One qubit and two modes with rotating-wave and tilted coupling

With Pauli matrices X, Y, Z and untruncated oscillators a and b, in units of a's quantum,
H = 0.25Z + a†a + 1.5b†b + [(X − iY)a† + h.c.] + (0.6X + 0.3Z)(b + b†).
Bound the ground energy E from below, by sums of squares and by constraints on the ground state's moments.

Bounds are rounded outwards (lower ones down, upper ones up). Gaps and percentages come from the printed numbers, unless stated otherwise.

H is real. A Ritz state with up to 10 quanta gives E ≤ −1.6783976, which is S ≈ 1.43 below the uncoupled level at −0.250. Dropping the squares A†A with A = X − iY + a and 1.5A†A with A = 0.4X + 0.2Z + b leaves −2.3 − 1.75Z, so E ≥ −4.0500, a gap of 1.7 S.

Any other squares A†A may be dropped too, if what remains acts on the qubit alone. Letting A combine a, a†, b, b† and qubit operators of the same symmetry gives −2.6125, closing 61% of that gap. Further terms in A, the best pair first, with the runners-up in brackets:
Za and Za†: −1.7710, 96% closed (in their place, the pair with Zb would reach about −2.4653 and that with Xb −2.5662).
iYb and iYb†: −1.7336, 98% closed (in their place, the pair with Xb would reach about −1.7454 and that with iYa −1.7614).
Zb and Zb†: −1.7250, 98% closed (in their place, the pair with Xa would reach about −1.7328 and that with iYa −1.7328).

Pruned and rounded, such a certificate is H = R + Σ Qᵢⱼvᵢ†vⱼ, with Q positive semidefinite and given by its lower triangle:
v = (X, iY, Z, a, a†, b, Za, Za†),
Q = [0.75; 0.12, 0.51; 0.12, 0, 0.06; 0.22, −0.22, 0, 0.25; 0.28, 0.28, 0, 0, 0.25; 0.6, 0, 0.3, 0, 0, 1.5; −0.22, 0.22, 0, −0.25, 0, 0, 0.25; 0.28, 0.28, 0, 0, 0.25, 0, 0, 0.25].
Expanding reproduces H's terms with oscillators, here up to adjoints:
Xa: 0.22 + 0.28 + 0.22 + 0.28 = 1
iYa: 0.22 + 0.28 + 0.22 + 0.28 = 1
Xb: 0.6
Zb: 0.3
a†a: 0.25 + 0.25 + 0.25 + 0.25 = 1
b†b: 1.5
Za†a: −2·0.25 + 2·0.25 = 0
What remains is R = −1.82 − 0.01Z, whose lowest eigenvalue gives E ≥ −1.83. This short version closes 94% of the first gap.

Allowing every A that is linear in the oscillators is the same as minimizing ⟨H⟩ over moments of degree 2 with all ⟨A†A⟩ ≥ 0, and gives −1.7243. An eigenstate also has ⟨[H, O]⟩ = 0, which that optimum violates. Of the most violated cases, these four gain most, with shares from unrounded bounds:
[H, Xa] = −1 − Z − Xa + 0.5iYa + 2(Za² − Za†a) + 0.6i(Yab + Yb†a) has the mean 0.36. Imposed alone, it closes 25% of what is left.
[H, Xb] = −0.6 + 0.3iY − 1.5Xb + 0.5iYb + 2(Zab − Za†b) + 0.6i(Yb² + Yb†b) has the mean 0.21. Imposed alone, it closes 22% of what is left.
[H, iYb] = 0.3X − 0.6Z + 0.5Xb − 1.5iYb − 2(Zab + Za†b) + 0.6(Xb² + Xb†b) − 1.2(Zb² + Zb†b) has the mean −0.24. Imposed alone, it closes 12% of what is left.
[H, iYa] = −1 − Z + 0.5Xa − iYa − 2(Za² + Za†a) + 0.6(Xab + Xb†a) − 1.2(Zab + Zb†a) has the mean −0.32. Imposed alone, it closes 11% of what is left.
A ground state has ⟨O†[H, O]⟩ ≥ 0 as well, since O cannot lower its energy. The cases that limit the fourth moments are
O = a²: ⟨2Xa†²a − 2iYa†²a + 2a†²a²⟩ ≤ 0.
O = ab: ⟨0.6Xa†b†a + 0.3Za†b†a + Xa†b†b − iYa†b†b + 2.5a†b†ab⟩ ≤ 0.
O = b²: ⟨1.2Xb†²b + 0.6Zb†²b + 3b†²b²⟩ ≤ 0.

In the table O runs over the products whose commutator fits the degree, and ⟨Oᵢ†[H, Oⱼ]⟩ is a positive matrix.
constraints | moments | lower bound | gap/S | time
degree 2: squares | 32 | −1.7243 | 0.032 | 10 ms
and [H, O] | 32 | −1.6966 | 0.013 | 10 ms
and O†[H, O] | 32 | −1.6966 | 0.013 | 20 ms
degree 4: squares alone | 145 | −1.7243 | 0.032 | 0.1 s
and O†[H, O] for O = a², ab, b² | 145 | −1.6808 | 0.0017 | 60 ms
and [H, O] | 145 | −1.67869 | 2.0e-4 | 70 ms
and O†[H, O] | 145 | −1.6783998 | 1.5e-6 | 0.2 s
Squares of degree 4 alone gain nothing, as their quartic terms cannot cancel. The solver's residuals are bounded with the ground state's ‖aᵏψ‖ ≤ 2ᵏ and ‖bᵏψ‖ ≤ 0.6ᵏ, which follow from taking those powers for O. Maximizing ⟨H⟩ under the last row's constraints gives E ≤ −1.6770 with no trial state.

With ⟨H⟩ held below the Ritz bound, the sixth row encloses these moments of the equal mixture of ground states:
moment | first row's optimum (uncertified) | proved
⟨Z⟩ | 0.095 | [0.104, 0.109]
⟨Xa⟩ | −0.732 | [−0.573, −0.565]
⟨iYa⟩ | −0.335 | [−0.414, −0.405]
⟨Xb⟩ | −0.334 | [−0.259, −0.256]
⟨Zb⟩ | −0.072 | [−0.0679, −0.0669]
⟨a²⟩ | 0.397 | [0.154, 0.165]
⟨a†a⟩ | 0.645 | [0.46, 0.49]
⟨b†b⟩ | 0.123 | [0.081, 0.083]